Randomly cut springs in a harmonic square-kagome lattice: the zero-point energy

Atoms of mass 1 (A) and 3 (B) on the infinite square-kagome lattice (a square array of squares of A sites, whose facing sides form triangles with a shared tip B) have one displacement x each. An A site (2/3 of all) has 2 square bonds and 2 tip bonds, and a B site has 4 tip bonds. A bond costs ½K(x_i − x_j)², with K = 1 (square) and 2 (tip). Independently, with probability 1/2, each bond is removed.
Bound the quantum ground-state energy per atom, e, with ħ = 1.

Bounds and ranges, including those in percent, are rounded outwards (lower ends down, upper ends up). Gaps and other percentages come from the printed bounds.

Let ξ = 1 or 0 be the factor on a bond's stiffness, so that ξ_k = ⟨ξᵏ⟩ = 1/2 for every k ≥ 1. With D the force-constant matrix in mass-weighted coordinates, e = ½ tr √D per atom. This is 1.039674 to 1.039706 if every ξ = 1, and 0 if every ξ = 0. It is jointly concave in the ξ's and, as a trace norm, jointly convex in their square roots. By Jensen's inequality, the uniform crystal with ξ = 1/2 gives e ≤ 0.736, and that with ξ = 1/4 = ⟨√ξ⟩² gives e ≥ 0.519. The latter is also the energy of two pure domains, up to rounding.

At most μ₀ = 1 mode per atom can have ω > 0. The moments μ_k = tr Dᵏ per atom are sums over closed walks on the springs. Staying on one has the weight K(1/m_i + 1/m_j), and stepping to another at the same atom ±K/m. Using one bond j times brings a factor ξ_j:
μ₁ = (44/9)ξ₁ = 22/9
μ₂ = (328/27)ξ₂ + (172/9)ξ₁² = 293/27
μ₃ = (2480/81)ξ₃ + (1256/9)ξ₁ξ₂ + (1216/27)ξ₁³ = 4522/81
μ₄ = (18976/243)ξ₄ + (37312/81)ξ₁ξ₃ + (7300/27)ξ₂² + (19016/27)ξ₁²ξ₂ + (1196/81)ξ₁⁴ = 302057/972

Now 2e sums ω over the modes, and μ_k sums ω²ᵏ. By Hölder's inequality, e ≤ ½√(μ₀μ₁) ≤ 0.7818 and e ≥ ½√(μ₁³/μ₂) ≥ 0.5800. Polynomials that are nonnegative for ω ≥ 0 and have no odd power beyond ω, summed over the modes, do better:
(ω − 1)²(ω − 2.5)²(ω² + 7ω + 14.75) = ω⁶ − 17ω⁴ + 138.1875ω² − 214.375ω + 92.1875 ≥ 0, so 428.75e ≤ 92.1875μ₀ + 138.1875μ₁ − 17μ₂ + μ₃, or e ≤ 0.7028.
ω(ω − 1.5)²(ω − 2.5)²(316ω³ + 2528ω² + 7201ω + 7680) = 316ω⁸ − 5597ω⁶ + 36387.25ω⁴ − 129135.9375ω² + 108000ω ≥ 0, so 216000e ≥ 129135.9375μ₁ − 36387.25μ₂ + 5597μ₃ − 316μ₄, or e ≥ 0.6252.

Such polynomials with n double roots need the moments up to μ_2n, and the best roots are Gauss nodes. The moments are exact, from an expansion in the fluctuations of ξ with the listed number of terms.
n | μ_2n/μ_(2n−1) | terms | e ≥ | e ≤ | gap/upper bound | seconds from n − 1 to n
2 | 5.57 | 199 | 0.6258 | 0.6988 | 10% | 0.002
3 | 6.10 | 1315 | 0.6417 | 0.6804 | 5.7% | 0.004
4 | 6.42 | 8121 | 0.6486 | 0.6737 | 3.7% | 0.02
5 | 6.64 | 48387 | 0.6514 | 0.6695 | 2.7% | 0.1
6 | 6.80 | 282031 | 0.6531 | 0.6667 | 2.0% | 0.7
7 | 6.91 | 1621381 | 0.6544 | 0.6652 | 1.6% | 9
In all, 0.6544 ≤ e ≤ 0.6652.

The random mixture lies 25.8% to 28.0% above two pure domains. At other probabilities, with n = 6:
probability | μ₁ | μ₂ | e ≥ | e ≤ | excess over domains
0.1 | 4.4 | 1981/75 | 0.97524 | 0.97763 | 4.2% to 4.5%
0.25 | 11/3 | 715/36 | 0.8703 | 0.8748 | 11.6% to 12.2%
0.75 | 11/9 | 457/108 | 0.36212 | 0.36407 | 39.3% to 40.1%
0.9 | 22/45 | 949/675 | 0.151979 | 0.152117 | 46.1% to 46.4%